An acceptor in a spherical valence band under uniaxial strain

The Luttinger parameters are γ₁ = 1 and γ₂ = γ₃ = 0.35. With spin-3/2 matrices J, in effective atomic units, H = 0.9375p² − 0.35(p·J)² − J_z² − 1/r. Enclose E, the lowest level with F_z = L_z + J_z = 3/2 and even parity, in the 3D continuum.

Bounds are rounded outwards (lower ones down, upper ones up). Gaps and percentages come from the printed numbers.

The bands' inverse masses are 0.3 and 1.7. At p = 0 the states J_z = 3/2, 1/2, −1/2, −3/2 have energies −2.25, −0.25, −0.25 and −2.25, so the lowest edge is E₀ = −2.25. The kinetic energy is ½p·Gp for a 12×12 matrix G, whose symmetric choice has eigenvalues −0.4 (×4), 1.35 (×6) and 2.75 (×2). The momenta commute, so 0.7iε_abc J_c can be added to G_ab for free, which makes them 0.3 (×10) and 4.5 (×2).

The kinetic energy is at least 0.15p², and the sector's lowest Coulomb level has n = 1, so E ≥ −1/(2·0.3·1²) − 2.25 ≥ −3.9167. From above, the trial function e^(−λr) with nℓ, m, spin = 1s, 0, 3/2 has ⟨H⟩ = 0.5λ² − λ − 2.25, and λ = 1 gives E ≤ −2.75.

To prove E ≥ ε, show that H − ε has no negative eigenvalue. For a share t of the kinetic energy, write H − ε = [t(p² + λ²)/2 − 1/r] + W. The bracket is diagonal in the Sturmians, which are Coulomb functions with the common exponent λ and ⟨1/r⟩ = 1. Its entries are tλn − 1, with n = radial nodes + ℓ + 1, so only the first few are negative. W is a sum of squares ‖Xψ‖². Projecting each Xψ on a few Sturmians can only lower it, and leaves a finite matrix (Bazley–Fox).

Take t = 0.29, λ = 2.65 and ε = −3.2683, so that W = ½p·(G − 0.29)p + diag(0.0000375, 2.0000375, 2.0000375, 0.0000375). Drop the last term, which is positive. Let c₁ to c₁₀ be ψ's coefficients on (nℓ, m, spin) = (1s, 0, 3/2), (2s, 0, 3/2), (3s, 0, 3/2), (3d, 2, −1/2), (3d, 1, 1/2), (3d, 0, 3/2), (4s, 0, 3/2), (4d, 2, −1/2), (4d, 1, 1/2), (4d, 0, 3/2). The bracket is nonnegative on all others, and on these it gives
  −0.2315c₁² + 0.537c₂² + 1.3055c₃² + 1.3055c₄² + 1.3055c₅² + 1.3055c₆² + 2.074c₇² + 2.074c₈² + 2.074c₉² + 2.074c₁₀².
Projected on n ≤ 3, the term in p·(G − t)p adds
  0.8467(c₁ + (√2/3)c₂ − (√3/3)c₃ + 1.138c₄ − 1.138c₅ + (70√6/213)c₆ − (1/3)c₇ + 0.4648c₈ − 0.4648c₉ + 0.3286c₁₀)²
  + 0.9408(c₂ − (√2/2)c₇ + (70/71)c₈ − (70/71)c₉ + (35√2/71)c₁₀)²
  + 0.03158(c₄ − (70/141)c₅ + (35√2/141)c₆ + (√6/6)c₈ − 0.2027c₉ + 0.1433c₁₀)²
  + 0.02379(c₅ − 0.2346c₆ + (√6/6)c₉ − 0.09577c₁₀)²
  + 0.01854(c₆ + (√6/6)c₁₀)²
  + 0.02631(c₈ − (70/141)c₉ + (35√2/141)c₁₀)²
  + 0.01983(c₉ − 0.2346c₁₀)²
  + 0.01545(c₁₀)².
The sum has the diagonal 0.615, 1.67, 1.59, 2.43, 2.43, 1.88, 2.64, 3.20, 3.20, 2.65. Eliminating c₁₀ down to c₁ gives the pivots 2.65, 2.97, 2.71, 2.32, 1.82, 2.05, 1.79, 1.40, 0.957, 0.019. With no negative pivots, E ≥ −3.2683.

Now every square is projected on n ≤ N + 1 and ℓ ≤ max ℓ + 1. The upper bound is Rayleigh–Ritz's on n ≤ N, with its own λ, and both are checked in interval arithmetic.
N | max ℓ | functions | λ | t | lower | upper | gap/binding | seconds, given λ
1 | 0 | 1 | 2.6 | 0.29 | −3.25 | −2.75 | 0.67 | 0.1
2 | 1 | 2 | 2.3 | 0.298 | −3.078 | −2.75 | 0.44 | 0.1
3 | 2 | 6 | 2.3 | 0.29 | −3.023 | −2.947 | 0.10 | 0.1
5 | 4 | 18 | 2.3 | 0.28 | −3.0025 | −2.9860 | 0.022 | 0.1
7 | 5 | 34 | 2.3 | 0.28 | −2.9976 | −2.9918 | 0.0078 | 0.1
10 | 6 | 74 | 2.3 | 0.28 | −2.9953 | −2.99314 | 0.0029 | 0.1
14 | 7 | 122 | 2.3 | 0.28 | −2.99434 | −2.99360 | 0.0010 | 0.2
20 | 8 | 242 | 2.3 | 0.28 | −2.99394 | −2.993682 | 3.5e-4 | 0.4
28 | 10 | 442 | 2.3 | 0.28 | −2.993794 | −2.993695 | 1.3e-4 | 1
36 | 12 | 698 | 2.3 | 0.28 | −2.993746 | −2.993698 | 6.5e-5 | 3
The binding energy obeys 0.743698 ≤ E₀ − E ≤ 0.743746, and relative gaps use its lower end. The earlier lower bounds fall short of the best upper one by 124% (heaviest mass) and 37% (the worked projection).

Keeping only the lowest angular momenta, at N = 20 and the same λ, with t searched afresh:
max ℓ | its weight in ψ at N = 36 (uncertified) | lower | upper
0 | 0.8778 | −3.24 | −2.74
2 | 0.1200 | −2.9969 | −2.9877
4 | 0.0021 | −2.99398 | −2.99359
6 | 3.2e-5 | −2.99395 | −2.993680

The best Ritz function's moments (uncertified), with the first trial's in brackets, are ⟨1/r⟩ ≈ 1.67 (1.00), ⟨r⟩ ≈ 0.975 (1.50), ⟨p²⟩ ≈ 3.73 (1.00), ⟨J_z⟩ ≈ 1.44 (1.50) and ⟨J_z²⟩ ≈ 2.16 (2.25).

Other levels, bounded the same way:
sector | level | lower | upper | level − E ≥ | ≤
F_z = 1/2, even | 1 | −2.32529 | −2.32526 | 0.66840 | 0.66849
F_z = 3/2, odd | 1 | −2.48693 | −2.48690 | 0.50676 | 0.50685
F_z = 1/2, odd | 1 | −2.37677 | −2.37676 | 0.61692 | 0.61699

Varying the coefficient of J_z²:
coefficient of J_z² | E₀ | binding at least | at most
0 | 0 | 0.92847 | 0.92857
−0.5 | −1.125 | 0.80569 | 0.80580
−1 | −2.25 | 0.74369 | 0.74375
−2 | −4.5 | 0.68364 | 0.68374
−4 | −9 | 0.63797 | 0.63807